Three electrons on a ring with a well

Three electrons (ħ = m = 1) move in the continuum on a ring of circumference 6, with −3 ≤ x ≤ 3, in the potential v(x) = −2χ[−0.25, 0.25], where χ is 1 on its interval and 0 elsewhere. They have the softened Coulomb repulsion w(r) = 1/√(r² + 0.25) along the chord r = (6/π)|sin(πΔx/6)|. E is the lowest doublet without flux. What does a flux Φ of half a quantum do?

Bounds, including those on w and one-electron levels, are rounded outwards (lower ones down, upper ones up). Tabulated gaps come from the printed numbers.

The lowest one-electron levels are:
Φ | orbital | free wavenumber | energy to first order in v | certified at least
0 | 1 | 0 | 0 − 0.167 | −0.387
0 | 2, 3 | ±(1/3)π | 0.548 − 0.167 ± 0.159 | 0.295, 0.540
0 | 4, 5 | ±(2/3)π | 2.193 − 0.167 ± 0.138 | 1.931, 2.161
½ | 1, 2 | ±(1/6)π | 0.137 − 0.167 ± 0.165 | −0.370, 0.134
½ | 3, 4 | ±(1/2)π | 1.234 − 0.167 ± 0.150 | 0.968, 1.215
Dropping w gives E ≥ −2 × 0.387 + 0.295 = −0.479, and w ≥ w(6/π) ≥ 0.506 for each of three pairs raises that to 1.039.

A preliminary trial state gives E ≤ 1.97. Bazley's inequality w ≥ P[P(w + c)⁻¹P]⁻¹P − c holds for any projection P and shift c > 0. If P keeps the orbital products with energy under the cutoff 1.97 + 3c, all others stay at or above 1.97, and a finite matrix gives the bound. Projected singly, the pairs in the orbitals (1,1,2), even or odd under exchange, would trade means for harmonic means:
pair | number | ⟨w⟩ | 1/⟨1/(w + 0.2)⟩ − 0.2
(1,1) even | 1 | 1.213 | 1.037
(1,2) odd | 1.5 | 0.728 − 0.128 ≈ 0.600 | 0.581
(1,2) even | 0.5 | 0.728 + 0.128 ≈ 0.856 | 0.713
First order is about −0.479 + 1.213 + 1.5 × 0.600 + 0.5 × 0.856 ≈ 2.062. The cutoff 2.57 keeps 19 doublets and gives 1.923. The best trial state's main configurations in the first eight orbitals have these uncertified weights.
orbitals | energy | in that matrix's lowest state | in the best trial state
(1,1,2) | −2 × 0.387 + 0.295 = −0.479 | 0.9450 | 0.9288
(1,2,2) | −0.387 + 2 × 0.295 = 0.203 | 0.0241 | 0.0322
(2,3,3) | 0.295 + 2 × 0.540 = 1.375 | 0.0068 | 0.0089
(1,3,3) | −0.387 + 2 × 0.540 = 0.693 | 0.0084 | 0.0085
(1,1,4) | −2 × 0.387 + 1.931 = 1.157 | 0.0074 | 0.0083
(1,2,4) | −0.387 + 0.295 + 1.931 = 1.839 | 0.0051 | 0.0065
(1,3,5) | −0.387 + 0.540 + 2.161 = 2.314 | 0.0027 | 0.0033
all others | – | 0.0005 | 0.0035

Rayleigh–Ritz gives upper bounds, and gaps are relative to w's effect, 2.44.
c | cutoff | states | lower | upper | gap | time
0.2 | 2.57 | 19 | 1.923 | 1.977 | 2.2% | 30 ms
1 | 4.97 | 46 | 1.951 | 1.967 | 0.66% | 30 ms
3 | 10.97 | 132 | 1.9607 | 1.9631 | 0.098% | 40 ms
7 | 22.97 | 396 | 1.96220 | 1.96258 | 0.016% | 0.097 s
15 | 46.97 | 1130 | 1.96231 | 1.96254 | 0.0094% | 0.67 s
So 1.96231 ≤ E ≤ 1.96254. Even without w, the enclosures of the orbital energies would leave a gap of 0.00025. The trial state has ⟨Σw⟩ ≈ 2.34 and largest natural occupations 1.956, 0.991, 0.039, 0.008.

The same method encloses the other states.
state | bound without w | main orbitals and weight | lower | upper | minus E
lowest quartet at Φ = 0 | 0.448 | (1,2,3), over 99% | 2.43987 | 2.44002 | [0.47733, 0.47771]
lowest doublet at Φ = ½ | −0.606 | (1,1,2), 92% | 1.85194 | 1.85216 | [−0.11060, −0.11015]
lowest quartet at Φ = ½ | 0.732 | (1,2,3), over 99% | 2.70629 | 2.70645 | [0.74375, 0.74414]
The flux lowers the ground state by between 0.11015 and 0.11060. The ground state is a doublet at both fluxes.

Other repulsions give:
w | ground state at Φ = 0 | at Φ = ½ | shift
0.1/√(r² + 0.25) | doublet [−0.22493, −0.22467] | doublet [−0.34746, −0.34722] | [−0.12279, −0.12229]
0.25/√(r² + 0.25) | doublet [0.15101, 0.15126] | doublet [0.03336, 0.03361] | [−0.11790, −0.11740]
0.5/√(r² + 0.25) | doublet [0.76751, 0.76777] | doublet [0.65474, 0.65499] | [−0.11303, −0.11252]
1.5/√(r² + 0.25) | doublet [3.10591, 3.10617] | doublet [2.99445, 2.99469] | [−0.11172, −0.11122]